Weighted cluster bounds for the t–J model on the kagome lattice at n = 2/3

Spin-½ electrons move on an infinite two-dimensional lattice with sites A, B and C in each cell, and the operators c are projected so that no site is doubly occupied. Each cell's bonds, with the far end's cell offset in brackets, are A–B, A–C, B–C, B–A(1,0), C–A(0,1), B–C(1,−1). Each site has four bonds.

  H = Σ_bonds [−t T_ij + J(S_i·S_j − (1/4) n_i n_j)],

with T_ij = Σ_σ (c†_iσ c_jσ + h.c.), n_i = n_i↑ + n_i↓ and S_i the spin at i. Here t = −1 and J = 0.2. There are n = 2/3 electrons per site, or 2 per cell, and e is the ground-state energy per site. How well do clusters of 2 to 10 sites bound e from below?

Bounds are rounded outwards (lower ones down, upper ones up). Unless stated otherwise, gaps and percentages come from the printed numbers.

Single bonds. First write H as a sum of two-site operators h.
  6 per cell: h = T_12 + 0.2 S_1·S_2 − 0.05 n_1 n_2. With N = 0 to 2 electrons the lowest levels are 0, −1 and −0.2.
A bond holds N = 4/3 on average, and the cheapest mixture has N = 1 and 2, with weights 2/3 and 1/3, so e ≥ 2 × [2/3 × (−1) + 1/3 × (−0.2)] ≥ −1.4667.

Upper bounds come from trial states. Uncorrelated sites, filled at random, have energy −2/45. A Fermi sea with one fixed spin direction on each site (a net spin of 0.33 per site) gives e ≤ −0.8581. Separate strips holding 8/9 of the bonds, in matrix-product states of bond dimension 50, give e ≤ −0.8111. A gap is the distance from a lower bound to −0.8581, relative to the energy −2/45 + 0.8581 ≈ 0.8137 gained over the uncorrelated sites.

Anderson's clusters. Averaging a ground state over the lattice's symmetries keeps its energy and gives equivalent terms equal means. All sites are equivalent. So if a cluster operator h has the same total coefficient, for each type of term, as one cell of H − μ Σ n_i, then 3e − 2μ = ⟨h⟩, which is at least the lowest level λ of h over all sectors of particle number and Sᶻ. Each bound has its own best μ, and a cluster's means refer to a mixture of the lowest states of h with the right density. The table gives the lower bound on e when each total is shared equally, and when the shares are optimized. Sites are named by position, so B10 is site B of cell (1,0).
row | sites | shape | bonds | largest sector | equal weights | optimized | gap | seconds
(a) | A00 B00 C00 | triangle | 3 | 6 | −1.3334 | −1.3334 | 58% | <0.1
(b) | A00 B00 C00 A01 | triangle, one dangling site | 4 | 12 | −1.1743 | −1.0791 | 27% | <0.1
(c) | A01 B01 C01 C10 A11 | two triangles | 6 | 30 | −1.0974 | −0.9816 | 15% | <0.1
(d) | A01 B01 C01 A02 C10 A11 | two triangles, one dangling site | 7 | 90 | −1.1261 | −0.9762 | 15% | 0.4
(e) | A01 B01 C01 A10 B10 C10 A11 | three triangles | 9 | 210 | −1.0623 | −0.9588 | 12% | 0.5
(f) | A01 B01 C01 A02 B02 C10 A11 C11 | two triangles, 6-ring | 10 | 560 | −1.0644 | −0.9716 | 14% | 2
(g) | A01 B01 C01 A02 C10 A11 B11 C11 | three triangles, one dangling site | 10 | 560 | −1.0595 | −0.9558 | 12% | 3
(h) | A01 B01 C01 A02 B02 C10 A11 B11 C11 | three triangles, 6-ring | 12 | 1680 | −1.0405 | −0.9529 | 12% | 3
(i) | A01 B01 C01 A10 B10 C10 A11 B11 C11 | four triangles | 12 | 1680 | −1.0896 | −0.9370 | 9.7% | 1
(j) | A01 B01 C01 A02 B02 C10 A11 B11 C11 A12 | four triangles, 6-ring | 14 | 4200 | −1.0086 | −0.9422 | 10% | 10
With equal weights (d), (f) and (i) each lose to some smaller cluster. Optimized, (c) with 5 sites beats every equal-weight row.

Number the sites as listed, from 1. Row (b) has bonds 12 13 23 34. Its optimized weights, at μ = 0.51, round to
  h = 0.66 T_12 + 3.18(T_13 + T_23)/2 + 2.16 T_34 + 0.53 S_1·S_2 + 1.17(S_1·S_3 + S_2·S_3)/2 − 0.5 S_3·S_4 − 0.59 n_1 n_2 + 0.34(n_1 n_3 + n_2 n_3)/2 − 0.05 n_3 n_4 + 1.01(n_1 + n_2)/2 − 2.09 n_3 − 0.45 n_4.
With 0, 1, 2, … electrons the lowest levels are about 0.00, −4.251, −4.257, −4.258, −2.41. The proved minimum gives e ≥ [−4.2583 + 0.51 × 2]/3 ≥ −1.0795. A separate certificate, not shown, has less rounded coefficients, and its own minimum over all particle numbers gives −1.0791.

Row (c) has bonds 12 13 23 24 25 45. Its optimized weights, at μ = 0.62, round to
  h = 5.26(T_12 + T_23 + T_24 + T_25)/4 + 0.74(T_13 + T_45)/2 + 0.55(S_1·S_2 + S_2·S_3 + S_2·S_4 + S_2·S_5)/4 + 0.65(S_1·S_3 + S_4·S_5)/2 + 1.22(n_1 n_2 + n_2 n_3 + n_2 n_4 + n_2 n_5)/4 − 1.52(n_1 n_3 + n_4 n_5)/2 + 0.88(n_1 + n_3 + n_4 + n_5)/4 − 2.74 n_2.
The levels are about 0.00, −4.188, −4.190, −4.184, −4.186, −2.65. The proved minimum gives e ≥ [−4.1900 + 0.62 × 2]/3 ≥ −0.9834. A separate certificate with less rounded coefficients gives −0.9816.

Row (d) has bonds 12 13 23 25 26 34 56. Its optimized weights, at μ = 0.68, round to
  h = 1.24 T_12 + 0.56 T_13 + 1.41 T_23 + 2.27(T_25 + T_26)/2 + 0.25 T_34 + 0.27 T_56 + 0.37 S_1·S_2 + 0.34 S_1·S_3 + 0.2 S_2·S_3 + 0.12(S_2·S_5 + S_2·S_6)/2 − 0.09 S_3·S_4 + 0.26 S_5·S_6 + 0.15 n_1 n_2 − 0.9 n_1 n_3 + 0.2 n_2 n_3 + 0.87(n_2 n_5 + n_2 n_6)/2 + 0.02 n_3 n_4 − 0.64 n_5 n_6 + 0.46 n_1 − 2.61 n_2 + 0.16 n_3 − 0.11 n_4 + 0.06(n_5 + n_6)/2.
The levels are about 0.00, −3.95, −4.292, −4.290, −4.291, −4.291, −2.86. The proved minimum gives e ≥ [−4.2916 + 0.68 × 2]/3 = −0.9772. A separate certificate with less rounded coefficients gives −0.9762.

Row (i) has bonds 12 13 23 26 27 45 46 56 67 78 79 89. In its certificate, at μ = 1.05, h is the sum over rows of the coefficient times the average of the operators.
operators | equal share | mean at equal shares (uncertified) | optimized coefficient, rounded
T_ij, total 6:
  T_12, T_23, T_46, T_56, T_78, T_79 | 1/2 | −0.61 | 2.65
  T_13, T_45, T_89 | 1/4 | −0.65 | 0.24
  T_26, T_27, T_67 | 1/4 | −0.25 | 3.11
S_i·S_j, total 1.2:
  S_1·S_2, S_2·S_3, S_4·S_6, S_5·S_6, S_7·S_8, S_7·S_9 | 1/2 | 0.06 | 0.16
  S_1·S_3, S_4·S_5, S_8·S_9 | 1/4 | 0.09 | 0.17
  S_2·S_6, S_2·S_7, S_6·S_7 | 1/4 | −0.09 | 0.87
n_i n_j, total −0.3:
  n_1 n_2, n_2 n_3, n_4 n_6, n_5 n_6, n_7 n_8, n_7 n_9 | 1/2 | 0.35 | 1.28
  n_1 n_3, n_4 n_5, n_8 n_9 | 1/4 | 0.35 | −1.11
  n_2 n_6, n_2 n_7, n_6 n_7 | 1/4 | 0.41 | −0.47
n_i, total −3.15:
  n_1, n_3, n_4, n_5, n_8, n_9 | 2/3 | 0.67 | −0.09
  n_2, n_6, n_7 | 1/3 | 0.65 | −3.06
The levels are about 0.00, −2.23, −4.53, −4.82, −4.903, −4.911, −4.912, −4.908, −4.908, −3.80. The proved minimum gives e ≥ [−4.9121 + 1.05 × 2]/3 ≥ −0.9374. A separate certificate with less rounded coefficients gives −0.9370. Equal weights let ⟨T_26⟩ exceed ⟨T_13⟩ by 0.40, and the optimum brings both to about −0.45.

Reweighting (i) gains 0.1526, or 66% of its gap at equal weights. By the unrounded bounds of separate runs, reweighting only T_ij gives 64% of that gain, only n_i n_j gives 13%, only S_i·S_j gives 8% and only n_i gives under 1%. Reweighting all but T_ij gives 74%, all but n_i n_j gives 91%, all but S_i·S_j gives 97% and all but n_i gives 98%.

The gap 0.0789 of (i) splits among the terms of H by the difference of their uncertified means:
term | coefficient per site | mean in the bound | in the best trial state | part of the gap
T_ij | 2 | −0.4525 | −0.4291 | 0.047
S_i·S_j | 0.4 | 0.0176 | 0.0996 | 0.033
n_i n_j | −0.1 | 0.3900 | 0.3984 | −0.001

Result: −0.9370 ≤ e ≤ −0.8581, a gap of 9.7%. The lower bound comes from the separate certificate for row (i).